Onsager's bound for 180 line charges in an anisotropic harmonic trap

180 classical line charges (or point vortices) move in a plane, each of charge q = 1. A pair at distance r has the energy −qq′ ln r, and the trap gives each particle (x² + 6y²)/2. Enclose the lowest energy E₀.

Bounds are rounded outwards (lower ones down, upper ones up). Gaps come from the printed bounds.

Onsager's idea is to smear each charge over a disc of radius a. By Newton's theorem that can only lower the repulsions, and it adds the self-energy q²(1/8 − ½ ln a). The result is a charged fluid, whose energy is convex in its density, so it can't lie below the fluid's equilibrium.

The fluid. A uniform ellipse with charge Q = 180 and semi-axes X, Y has the inner field 2Q(x/X, y/Y)/(X + Y). To cancel the trap it needs X(X + Y) = 360 and Y(X + Y) = 60. So (X + Y)² = 420, X = 17.5662 and Y = 2.9277. Its energy is Q²[3/8 − ½ ln((X + Y)/2)] = 32400[3/8 − ¼ ln(105)] = −25547.0788.

Smearing also raises a particle's trap energy by (7/8)qa². The two costs are least at a² = (2/7)q, when the disc has the fluid's density, and then total q²(3/8 − ½ ln a). So a = 0.5345, and with the unrounded a each particle costs 0.688191. Subtracting 123.8744 gives E₀ ≥ −25670.954.

The best of 220 numerical descents gives −25670.954 ≤ E₀ ≤ −25670.300. Smearing adds 12.86 to each of its second moments Σqx², which the table compares with the fluid's.
axis | fluid's edge | farthest particle | fluid's moment | crystal's | smeared crystal's
x | 17.57 | 17.08 | 13886 | 13874 | 13887
y | 2.93 | 2.51 | 385.7 | 372.7 | 385.6

Overlapping discs account for 14.3% of the gap (uncertified, from unrounded values): 365 pairs within 1.07, the closest at 0.90. The rest is the smeared crystal's energy above the fluid's. Relative to Σq² = 180, the gap is 0.36%. Other shapes, each at its best size, do no better:
smearing | lower bound | gap
hollow rings | −25679.65 | 5.2%
Gaussian clouds | −25674.43 | 2.3%